Conditions for an energy difference from 2-RDM bounds: 8 electrons in 8 orbitals of the cation [NH2+]=CCl

The cation CH₃ClN⁺ (SMILES [NH2+]=CCl). Bond lengths in Å: N–C 1.29; N–H5 1.02; C–H6 1.09. We keep 8 electrons in 8 localized RHF/6-31G orbitals, and freeze the other 24. Filled in the mean field: 1 = σ(N–C), 2 = σ(N–H5), 3 = σ(C–H6), 4 = π(N–C). Empty: 5 = π*(N–C), 6 = σ*(N–H5), 7 = σ*(C–H6), 8 = σ*(N–C).

H = Σ h_pq E_pq + ½ Σ (pq|rs)(E_pq E_rs − δ_qr E_ps), where E_pq = a_p†a_q + b_p†b_q, and a and b annihilate up and down electrons. Our bounds are for this finite model, defined by these rounded integrals, with h_pq = h_qp, (pq|rs) = (qp|rs) = (rs|pq) and all others zero. Repulsion integrals under 15 were replaced by their mean field. All energies are in millihartree.
h11 = −5076, h22 = −4381, h33 = −3812, h44 = −4075, h55 = −3541, h66 = −3116, h77 = −2796, h88 = −3665, h12 = −168, h13 = −127, h16 = −54, h17 = −44, h18 = −243, h23 = −34, h26 = −555, h27 = 25, h28 = −94, h37 = −412, h38 = 192, h45 = −226, h67 = −77, h68 = −69, h78 = 29
(11|11) = 819, (11|22) = 493, (11|33) = 421, (11|44) = 575, (11|55) = 524, (11|66) = 440, (11|77) = 406, (11|88) = 725, (22|22) = 775, (22|33) = 271, (22|44) = 505, (22|55) = 379, (22|66) = 677, (22|77) = 261, (22|88) = 481, (33|33) = 714, (33|44) = 343, (33|55) = 455, (33|66) = 249, (33|77) = 647, (33|88) = 450, (44|44) = 548, (44|55) = 461, (44|66) = 443, (44|77) = 326, (44|88) = 544, (55|55) = 515, (55|66) = 338, (55|77) = 424, (55|88) = 532, (66|66) = 671, (66|77) = 241, (66|88) = 430, (77|77) = 649, (77|88) = 429, (88|88) = 699
(12|12) = 23, (14|14) = 66, (15|15) = 24, (16|16) = 19, (18|18) = 165, (24|24) = 39, (25|25) = 19, (26|26) = 166, (28|28) = 24, (35|35) = 38, (37|37) = 157, (38|38) = 26, (45|45) = 128, (46|46) = 17, (48|48) = 29, (57|57) = 22, (58|58) = 40, (68|68) = 19, (78|78) = 22
(11|18) = 49, (11|26) = 126, (11|28) = 34, (11|37) = 101, (11|38) = −39, (11|45) = 33, (22|12) = 33, (22|16) = 27, (22|18) = 118, (22|26) = 62, (22|27) = −25, (22|37) = 31, (22|38) = −30, (22|45) = 137, (33|13) = 19, (33|17) = 22, (33|18) = −87, (33|26) = 27, (33|28) = 22, (33|37) = 23, (33|45) = −98, (44|18) = 74, (44|26) = 113, (44|37) = 63, (44|38) = −27, (44|45) = 87, (55|18) = −32, (55|26) = 77, (55|28) = 19, (55|37) = 102, (55|45) = −36, (66|12) = 20, (66|16) = 21, (66|18) = 104, (66|27) = −20, (66|37) = 24, (66|38) = −26, (66|45) = 114, (77|17) = 17, (77|18) = −82, (77|26) = 26, (77|28) = 21, (77|37) = −25, (77|45) = −85, (88|18) = 29, (88|26) = 124, (88|28) = 25, (88|37) = 110, (88|38) = −27, (88|45) = 19
(12|16) = 18, (12|18) = 16, (12|28) = 16, (12|68) = 15, (14|24) = 23, (14|25) = 19, (14|35) = −18, (14|58) = 44, (15|48) = 24, (16|68) = 16, (17|78) = −16, (18|26) = 54, (18|37) = −37, (18|45) = 111, (24|25) = 26, (24|46) = 21, (24|56) = 16, (25|46) = 15, (26|45) = 49, (28|68) = 18, (34|35) = −20, (35|57) = 26, (35|58) = −18, (37|45) = −33, (38|78) = 19

Let Δ be the energy of the lowest doublet with 9 electrons less that of the lowest singlet with 8, which is the energy of attaching an electron within these orbitals. The difference of two lower bounds only estimates Δ. A rigorous window takes each lower bound against the other state's upper bound, so its width is the sum of the two gaps. Which conditions narrow it? The variational 2-RDM (two-electron reduced density matrix) lower bound, or bootstrap, is a semidefinite program. Its unknowns are the one- and two-body moments (expectation values), and it minimizes ⟨H⟩ under conditions that the true state meets. The moments that it finds, the minimizer, need not be those of any state. They can be taken real, and averaged over spin rotations and the changes of orbitals' signs that leave H unchanged. For an open shell, averaging over rotations makes the program smaller but the bound weaker. We start with the sum rules ⟨N⟩ = 8, ⟨E_pq N⟩ = 8⟨E_pq⟩ and ⟨S²⟩ = 0 for the singlet, or ⟨N⟩ = 9, ⟨E_pq N⟩ = 9⟨E_pq⟩ and ⟨S²⟩ = ¾ for the doublet, and with ⟨O†O⟩ ≥ 0 for every O that removes two electrons (the P condition), adds two (Q) or moves one (G). At each step we try further conditions, going on to larger ones, up to a limit, if none gains much. We shortlist them by their results, and from that list keep for both states the cheapest that narrows the window at least three quarters as much as the best. Where a cost differs between the states we give the larger.

For orbital 1, say, α1 = a1†a1, β1 = b1†b1, α1′ = 1 − α1, n1 = E11, m1 = 2 − n1, S1 is its spin, and s1 and d1 project on single and double occupation. Numbers are computed in floating point unless they are called proved. Proved bounds are rounded outwards. Unproved energies and gains can be off by 1 in their last digit, as we round them so that they add up. Working uses the printed numbers, an expectation value given without working uses the unrounded moments, and a 0 may be a small number rounded.

The upper bounds come from trial states. Their main configurations are given as the number of electrons in each orbital, with their weights rounded down.
With 8 electrons, the lowest singlet eigenvector is at −21743.890, with 22220000 94.0%, 22202000 2.1%, 12211001 0.82%, 22020020 0.68%, 20220200 0.66%, 22211000 0.51%.
With 9 electrons, the lowest doublet eigenvector is at −21856.606, with 22221000 94.3%, 22121010 1.4%, 21221100 1.1%, 22021020 0.67%, 20221200 0.66%, 12212001 0.39%.
They put Δ at −112.716.

Step 1. P, Q and G leave gaps of 8.450 and 10.128. So the difference of the two lower bounds has an error of −1.678, and the window on Δ has width 18.578.

We look at the singlet. We show a few of the moments, rounded, in units of 10⁻⁴. We mostly pick ones that differ a lot from the trial state's, or that a test below depends on.
moment | meaning | trial state | minimizer
m1m3 | holes in σ(N–C) times holes in σ(C–H6) | 9 | 166
m1n7 | holes in σ(N–C) times electrons in σ*(C–H6) | 9 | 164
m3m4 | holes in σ(C–H6) times holes in π(N–C) | 24 | 229
m3n5 | holes in σ(C–H6) times electrons in π*(N–C) | 50 | 267
m3n7 | holes in σ(C–H6) times electrons in σ*(C–H6) | 309 | 375
E54² | a pair from π(N–C) to π*(N–C) | −2926 | −3182
E51E84 | electrons from σ(N–C) to π*(N–C) and from π(N–C) to σ*(N–C) | 236 | 29
Against the trial state, the minimizer changes the terms of H that move no electrons by +11.37. Among the others, it saves most on moving a pair from π(N–C) to π*(N–C) (−3.27), then two electrons from σ(N–C) and π(N–C) to π*(N–C) and σ*(N–C) (−3.26), then a pair from σ(N–H5) to σ*(N–H5) (−1.82).
With K = n5 + n6 + n7 + n8 electrons excited, ⟨K(K − 1)⟩/⟨K⟩ would be 1 for double excitations alone. It is 1.04 in the trial state and 1.91 in the minimizer, whose excitations come in larger bunches.

To find the numbered tests, we scan thousands of simple inequalities at the minimizer, and pick a few that it breaks, favouring short ones with a large estimated gain.

(1) X = α5 + α7 + β7 − α3′ − β3′ takes integer values, so X(X − 1) ≥ 0.
⟨½X(X − 1)⟩ = ⟨α3′ + β3′ + α3′β3′ − α3′α5 − β3′α5 − α3′α7 − β3′α7 − α3′β7 − β3′β7 + α5α7 + α5β7 + α7β7⟩ = 105 + 105 + 101 − 65 − 69 − 95 − 92 − 92 − 95 + 29 + 39 + 85 = −44, which is impossible. The trial state gives 9.7. Mixing in 44/53.7 ≈ 82% of the trial state would repair it, so alone it can close at most that much of the gap.

We look at the doublet.
moment | meaning | trial state | minimizer
d8 | σ*(N–C) doubly occupied | 36 | 59
m3n7 | holes in σ(C–H6) times electrons in σ*(C–H6) | 442 | 535
n7n8 | electrons in σ*(C–H6) times electrons in σ*(N–C) | 10 | 149
S2·S5 | spin correlation of σ(N–H5) and π*(N–C) | 0 | 35
E51E84 | electrons from σ(N–C) to π*(N–C) and from π(N–C) to σ*(N–C) | 204 | −107
Against the trial state, the minimizer changes the terms of H that move no electrons by +12.77. Among the others, it saves most on moving two electrons from σ(N–C) and π(N–C) to π*(N–C) and σ*(N–C) (−4.41), then an electron from σ(C–H6) to σ*(N–C) (−2.49), then a pair from σ(C–H6) to σ*(C–H6) (−2.47).

Erdahl's T1 condition is ⟨O†O + OO†⟩ ≥ 0 for any sum O of products of three annihilators. The three-body terms cancel.
(2) This tests the amplitude for moving an electron from σ(C–H6) to σ*(N–C) with the T1 operators u = a3b5a7, v = a3a5b7 and w = a5a7b8, writing (u,v) for ⟨u†v + vu†⟩.
(u,u) = ⟨α3β5α7 + α3′β5′α7′⟩ = ⟨α3′ − α3′β5 − α3′α7 + β5α7⟩ = 168 − 95 − 166 + 105 = 12
(v,v) = ⟨α3α5β7 + α3′α5′β7′⟩ = ⟨α3′ − α3′α5 − α3′β7 + α5β7⟩ = 168 − 73 − 101 + 105 = 99
(w,w) = ⟨α5α7β8 + α5′α7′β8′⟩ = ⟨1 − α5 − α7 − β8 + α5α7 + α5β8 + α7β8⟩ = 10000 − 5044 − 175 − 93 + 65 + 62 + 35 = 4850
(u,v) = ⟨−a5†b7†b5a7⟩ = −40
(u,w) = ⟨−a5†b8†b5a3⟩ = −278
(v,w) = ⟨−a7†b8†b7a3⟩ = −3
For O = 20u + 7v + w, (O,O) = 400(12) + 49(99) + 4850 + 280(−40) + 40(−278) + 14(−3) = −7861, which is impossible. The trial state gives 3638. So alone it can close at most 7861/11499 ≈ 68% of the gap.

(3) W = 3 S1·S8 − 5 S4·S8 vanishes unless σ*(N–C) has an unpaired electron. If only orbital 1 has one too, W ≥ −9/4, and if only 4 has, W ≥ −5/4. If both have, W is −½ in the quartet and −3 or 4 in the doublets. So W ≥ −3 s8.
⟨3 s8 + 3 S1·S8 − 5 S4·S8⟩ = 3(69) + 3(−50) − 5(21) = −48, which is impossible. The trial state gives 63.

T2 is like T1, but for products of a creator followed by two annihilators. T2′ extends T2 by letting each of its two squares add its own single annihilators, on any of the same orbitals, to O. Braces limit O to some orbitals. We can ask that a few orbitals have a positive reduced density matrix, with only the electron numbers and spins that the other orbitals can complete. Its higher moments are new unknowns, shared with any other condition on those orbitals.
A condition's cost is its number of Lagrange multipliers: one for an equation or inequality, and r(r + 1)/2 for each spin block with r rows, which makes 6304 for P, Q and G. Its gain is the rise in the bound when we add it and solve again.
To search for good orbitals for a type of condition, we estimate the gains of many choices for one state, solve with up to three of the most promising, and list the best for that state. Other candidates may just take the orbitals of a numbered test. In all we solve with 14 conditions, and list 9.
condition | cost | singlet's gain | doublet's gain | error | width
(1) alone | 1 | 0.394 | 0.000 | −2.072 | 18.184
(2) alone | 1 | 0.013 | 0.393 | −1.298 | 18.172
(1) for every choice of orbitals | 168 | 0.432 | 0.004 | −2.106 | 18.142
T1 on {3,4,5,7} | 220 | 1.344 | 0.935 | −2.087 | 16.299
(3) for every choice of orbitals | 336 | 0.230 | 0.095 | −1.813 | 18.253
T2 on {3,5,7} | 423 | 0.095 | 1.208 | −0.565 | 17.275
T2′ on {3,5,7} | 606 | 0.479 | 1.209 | −0.948 | 16.890
T1 on {1,3,5,7,8} | 875 | 1.591 | 2.143 | −1.126 | 14.844
density matrix of {3,5,7,8} | 945 | 2.170 | 3.530 | −0.318 | 12.878
We keep the density matrix of {3,5,7,8}, and the gaps become 6.280 and 6.598.

Step 2. The doublet has the larger gap.
moment | meaning | trial state | minimizer
m3n6 | holes in σ(C–H6) times electrons in σ*(N–H5) | 9 | 72
n6n8 | electrons in σ*(N–H5) times electrons in σ*(N–C) | 18 | 144
S2·S5 | spin correlation of σ(N–H5) and π*(N–C) | 0 | 31
E76 | an electron from σ*(N–H5) to σ*(C–H6) | 30 | 109
E51E84 | electrons from σ(N–C) to π*(N–C) and from π(N–C) to σ*(N–C) | 204 | −73

The negative eigenvalues of the whole T1 matrix, over spin orbitals, add up to −1296 in those units, with most weight on products of the orbitals 357 (7%), 246 (6%), 256 (6%) and 237 (5%). Those of T2 add up to −6552, led by 6†18 (2%), 8†26 (2%), 6†26 (2%) and 4†12 (2%).

(4) This tests the amplitude for moving an electron from σ*(N–H5) to σ*(C–H6) with the T1 operators u = a2b3a6, v = a2b3a7 and w = a2a3b7.
(u,u) = ⟨α2β3α6 + α2′β3′α6′⟩ = ⟨α6 + α2′β3′ − α2′α6 − β3′α6⟩ = 176 + 5 − 153 − 16 = 12
(v,v) = ⟨α2β3α7 + α2′β3′α7′⟩ = ⟨α7 + α2′β3′ − α2′α7 − β3′α7⟩ = 164 + 5 − 8 − 85 = 76
(w,w) = ⟨α2α3β7 + α2′α3′β7′⟩ = ⟨β7 + α2′α3′ − α2′β7 − α3′β7⟩ = 164 + 6 − 7 − 85 = 78
(u,v) = ⟨a7†a6 − a7†a6α2′ − a7†a6β3′⟩ = 54 − 9 − 3 = 42
(u,w) = ⟨−a3†b7†b3a6⟩ = −17
(v,w) = ⟨−a3†b7†b3a7⟩ = −67
For O = 3u − 2v − w, (O,O) = 9(12) + 4(76) + 78 − 12(42) − 6(−17) + 4(−67) = −180, which is impossible. The trial state gives 106.

Three sets in braces give the orbitals for each of O's three factors. Doublet or quartet limits O to that spin.
We solve with 20 conditions, and list 11. From a long list like this one we also drop some at random, but never the best of all for that state.
condition | cost | singlet's gain | doublet's gain | error | width
(4) with any coefficients | 6 | 0.000 | 0.131 | −0.187 | 12.747
T1 on {1,2,6,8} | 220 | 0.841 | 0.444 | −0.715 | 11.593
density matrices of {1,2,6}, {1,5,8}, {1,6,8} and {2,6,8} | 420 | 1.026 | 0.792 | −0.552 | 11.060
density matrices of {1,4,8}, {1,6,8}, {2,5,6} and {2,6,8} | 420 | 0.942 | 1.077 | −0.183 | 10.859
T2 on {1,6,8} | 423 | 0.347 | 0.191 | −0.474 | 12.340
T2′ on {1,6,8} | 606 | 0.434 | 0.272 | −0.480 | 12.172
density matrix of {1,2,6,8} | 945 | 1.696 | 1.359 | −0.655 | 9.823
T2′ on {2,4,5,6}†{1,2}{2,4,6,8} | 3034 | 0.907 | 0.831 | −0.394 | 11.140
quartet T2 on {2,4,5,6,8}†{1,3,4,6,7,8}{2,3,4,6,7,8} | 5565 | 2.003 | 1.853 | −0.468 | 9.022
T1 on {1,2,4,7,8}{1,2,6,7,8}{4,5,6,7,8} | 5883 | 2.582 | 1.914 | −0.986 | 8.382
T1 on {1,2,4,5,6,7,8} | 6958 | 2.926 | 2.286 | −0.958 | 7.666
We keep T1 on {1,2,4,7,8}{1,2,6,7,8}{4,5,6,7,8}, and the gaps become 3.698 and 4.684. The window is narrower, but the two errors cancel less well than before.

Step 3. The doublet has the larger gap.
moment | meaning | trial state | minimizer
m3n6 | holes in σ(C–H6) times electrons in σ*(N–H5) | 9 | 110
n6n8 | electrons in σ*(N–H5) times electrons in σ*(N–C) | 18 | 110
E76 | an electron from σ*(N–H5) to σ*(C–H6) | 30 | 93
E51E84 | electrons from σ(N–C) to π*(N–C) and from π(N–C) to σ*(N–C) | 204 | 21
E52E64 | electrons from σ(N–H5) to π*(N–C) and from π(N–C) to σ*(N–H5) | 31 | −267

(5) This tests the amplitude for moving an electron from σ*(N–H5) to σ*(C–H6) with the T1 operators u = a2b3a6, v = a2b3a7 and w = a2a3b6.
(u,u) = ⟨α2β3α6 + α2′β3′α6′⟩ = ⟨α6 + α2′β3′ − α2′α6 − β3′α6⟩ = 174 + 10 − 148 − 32 = 4
(v,v) = ⟨α2β3α7 + α2′β3′α7′⟩ = ⟨α7 + α2′β3′ − α2′α7 − β3′α7⟩ = 162 + 10 − 7 − 85 = 80
(w,w) = ⟨α2α3β6 + α2′α3′β6′⟩ = ⟨β6 + α2′α3′ − α2′β6 − α3′β6⟩ = 174 + 9 − 79 − 32 = 72
(u,v) = ⟨a7†a6 − a7†a6α2′ − a7†a6β3′⟩ = 46 − 7 − 7 = 32
(u,w) = ⟨−a3†b6†b3a6⟩ = 9
(v,w) = ⟨−a7†b3†b6a3⟩ = −10
For O = 8u − 3v − w, (O,O) = 64(4) + 9(80) + 72 − 48(32) − 16(9) + 6(−10) = −692, which is impossible. The trial state gives 731.

We solve with 9 conditions, and list 6.
condition | cost | singlet's gain | doublet's gain | error | width
T1 on {2}{3}{6,7} | 13 | 0.001 | 0.095 | −0.892 | 8.286
density matrix of {2,3,6,7} | 945 | 0.106 | 0.401 | −0.691 | 7.875
density matrix of {1,4,5,8} | 945 | 0.308 | 0.518 | −0.776 | 7.556
density matrices of {1,2,4,8} and {1,4,5,8} | 1890 | 0.465 | 0.734 | −0.717 | 7.183
T2 on {1,4,5,8} | 2380 | 0.087 | 0.252 | −0.821 | 8.043
T1 on {1,2,3,4,5,7,8} | 6958 | 1.086 | 1.050 | −1.022 | 6.246
We keep T1 on {1,2,3,4,5,7,8}, and the gaps become 2.612 and 3.634.

In one more step we find no promising test that differs much from the earlier ones. We solve with 8 conditions, but the one that we would keep narrows the window by only 8%. We stop without it.

For comparison, P, Q and G would leave 2.242 and 3.442 with all of T1 at a cost of 15792, or 0.228 and 0.205 with all of T2′ at a cost of 164856.

For the member of the multiplet with Sz = S, which S₊ annihilates, instead of the average over rotations, P, Q and G alone would cost 18200 and leave an energy gap of 4.120 for the doublet.

For the conditions that we kept, the Lagrange multipliers write H as a constant plus terms with nonnegative expectation values (a sum-of-squares certificate, too long to print). Rounding them and the trial states, checking in exact arithmetic and rounding the result outwards proves −21746.502 ≤ E(singlet) ≤ −21743.889 and −21860.241 ≤ E(doublet) ≤ −21856.605.
So −116.352 ≤ Δ ≤ −110.103.